The dipole moment μ_z of triplet SiCl₂ from energy bounds alone

SiCl₂ lies in the yz plane, with z pointing from Si along the bisector of its two equal bonds. It has Si–Cl = 2.08 Å and ∠ClSiCl = 119°. Ĥ is the Coulomb Hamiltonian of 18 electrons (30 more are frozen) in 11 orbitals: 8a₁² 6b₂² 9a₁² 7b₂² 10a₁² 3b₁² 2a₂² 8b₂² 11a₁¹ 4b₁¹ of Hartree–Fock (ROHF) in cc-pVDZ, and the lowest of the 2 virtual combinations closest to the STO-3G space. Its rounded integrals define a finite-basis problem, not the continuum one. Energies are in mEh, with totals counted from E(ROHF) = −1207.948 Eh. The spin-averaged Fock levels are 8a₁ −1122 (89% on Cl), 6b₂ −1102 (93% on Cl), 9a₁ −658 (66% on Cl), 7b₂ −554 (80% on Cl), 10a₁ −509 (94% on Cl), 3b₁ −506 (93% on Cl), 2a₂ −486 (100% on Cl), 8b₂ −476 (100% on Cl), 11a₁ −239 (81% on Si), 4b₁ −101 (92% on Si) and 12a₁ 241 (69% on Si). Percentages are uncertified weights of orbitals on sets of like atoms and, below, of vectors in excitations i → a of the ROHF determinant (only the largest are listed).

ψ is the lowest of 369 ³B₁ states (in C₂v), and A is the dipole moment μ_z, Σqz over all charges q, about the centre of nuclear charge (in D). Operators are projected on these states. Enclose ⟨A⟩ in ψ from the concavity of the lowest energy of Ĥ + λA, using a sharp floor under the second level and these trial states, found anew at each λ in fixed orbitals: Ritz vectors in the Hartree–Fock determinant's Krylov spaces. Bounds are rounded outwards. Widths are taken from the printed bounds; other table entries, intermediate steps and diagnostics use unrounded values.

As exceptions, the worked example's bounds on ⟨A⟩, its δ, each λ* and ratios quoted in the text come from the printed numbers. The Ritz bound U is rounded up, and Temple's L down.

Shell by shell, ROHF gives 6.337 (frozen electrons) − 2×0.974 (8a₁) − 2×1.116 (6b₂) − 2×0.632 (9a₁) − 2×0.996 (7b₂) − 2×1.135 (10a₁) − 2×1.202 (3b₁) − 2×1.319 (2a₂) − 2×1.218 (8b₂) + 5.449 (11a₁) + 3.847 (4b₁) ≈ −1.55. A's spectrum lies between A₋ = −10.4 and A₊ = 21.9. With ψ as a trial state, the lowest ³B₁ level of Ĥ + λ(A + 1.6) obeys E₀(λ) ≤ E₀(0) + λ(⟨A⟩ + 1.6). So ⟨A⟩ is enclosed by a Ritz bound U ≥ E₀(0) and Temple's L = E − σ²/(β − E) ≤ E₀(±λ), where E and σ are a trial state's mean energy and spread. β is the second level (at λ = 0, 87% 10a₁ → 11a₁) rounded down, and is proved by an untimed Cholesky factorization after lifting the lowest state. λ is in mEh per D.

Krylov 4 (4 functions) has U = −11.467. At λ = 5, L = −11.0645 − 11.988²/(243 + 11.0645) ≈ −11.631, so ⟨A⟩ ≥ −1.6 + (−11.631 + 11.467)/5 ≈ −1.64. At λ = −5, L = −13.2379 − 20.323²/(197 + 13.2379) ≈ −15.203, so ⟨A⟩ ≤ −1.6 + (−11.467 + 15.203)/5 ≈ −0.85.
λ | E | σ | β | L | ⟨A⟩
−20 | −29.042 | 39.7 | 114 | −40.080 | ≤ −0.16
−10 | −16.596 | 26.4 | 171 | −20.317 | ≤ −0.71
−5 | −13.238 | 20.3 | 197 | −15.203 | ≤ −0.85
−2 | −12.000 | 16.7 | 212 | −13.240 | ≤ −0.71
−1 | −11.705 | 15.5 | 217 | −12.761 | ≤ −0.30
0 | −11.468 | 14.5 | 221 | −12.373 | –
1 | −11.284 | 13.6 | 226 | −12.065 | ≥ −2.20
2 | −11.154 | 12.9 | 230 | −11.841 | ≥ −1.79
5 | −11.064 | 12.0 | 243 | −11.631 | ≥ −1.64
10 | −11.877 | 15.1 | 261 | −12.708 | ≥ −1.73
20 | −17.111 | 28.2 | 276 | −19.833 | ≥ −2.02

Summed over excited states, the uncertified curvature −E₀″(0) is χ = 2×0.904²/233 (87% 10a₁ → 11a₁) + 2×1.80²/377 (37% 9a₁ → 11a₁) + 2×1.23²/384 (50% 3b₁ 4b₁ → 11a₁ 12a₁) + 2×2.13²/455 (64% 10a₁ → 12a₁) + … ≈ 0.0597. If the uncertainty δ = U − L(0) = 0.906 and χ stayed constant, ±λ would give a width of 2δ/λ + χλ, which is least, 0.66, at λ* = √(1.812/0.0597) ≈ 5.5. Of the actual 0.79, rounding aside, about 52% comes from the errors of L, 38% from curvature and the rest from the error of U. Upper bounds E cannot replace L: doing so at λ = ±0.5 would claim [−1.403, −1.376], and miss the true −1.360.

For each trial space, trying round λ in a range set by λ*, the excitation gap and A's spread, and with the width in units of 0.194, the distance from ROHF's −1.554 to the uncertified true −1.360:
trial | dimension | ms each | δ | λ* | best λ tried | lower | upper | width
ROHF | 1 | <0.1 | 62 | 46 | ±20 | −5 | 7 | 62
Krylov 2 | 2 | 0.5 | 8.9 | 17 | 20, −10 | −2.5 | 0.6 | 16
Krylov 4 | 4 | 0.8 | 0.91 | 5.5 | ±5 | −1.64 | −0.85 | 4.1
Krylov 6 | 6 | 1 | 0.14 | 2.2 | ±2 | −1.48 | −1.19 | 1.5
Krylov 8 | 8 | 1 | 0.021 | 0.84 | ±1 | −1.41 | −1.30 | 0.57
Krylov 12 | 12 | 2 | 0.00099 | 0.18 | ±0.2 | −1.371 | −1.348 | 0.12

From Krylov 4 to Krylov 12, δ shrinks 920-fold and the width 34-fold. The ROHF value, −1.5536, is first excluded by Krylov 6, and Krylov 12 proves that correlation in this space raises ⟨A⟩ by 0.182 to 0.206 D. ⟨A⟩ is negative, as Krylov 4 is the first to prove. Of the uncertified shift, 0.194, changes of occupation (chiefly 9a₁ −0.008, 7b₂ −0.004, 10a₁ −0.003, 11a₁ +0.003 and 12a₁ +0.015) supply 0.054. The other 0.140 is off-diagonal, A_pq times the density matrix, with its largest terms from 9a₁–11a₁ (2×2.24×0.0141 ≈ 0.063), 10a₁–11a₁ (2×1.15×0.0158 ≈ 0.036) and 3b₁–4b₁ (2×1.21×0.0117 ≈ 0.028).

Varying Si–Cl, with new orbitals but λ kept near its best value above, Krylov 12 gives:
Si–Cl | ROHF value | β − U | δ | λ | lower | upper
1.80 Å | −0.16 | 336 | 4.9×10⁻⁵ | ±0.1 | −0.0478 | −0.0427
2.08 Å | −1.55 | 233 | 0.00099 | ±0.2 | −1.371 | −1.348
2.40 Å | −2.88 | 133 | 0.015 | ±0.5 | −2.59 | −2.47
2.80 Å | −3.65 | 49 | 0.055 | ±1 | −3.53 | −3.26

So ⟨A⟩ falls at each step from 1.80 Å to 2.80 Å.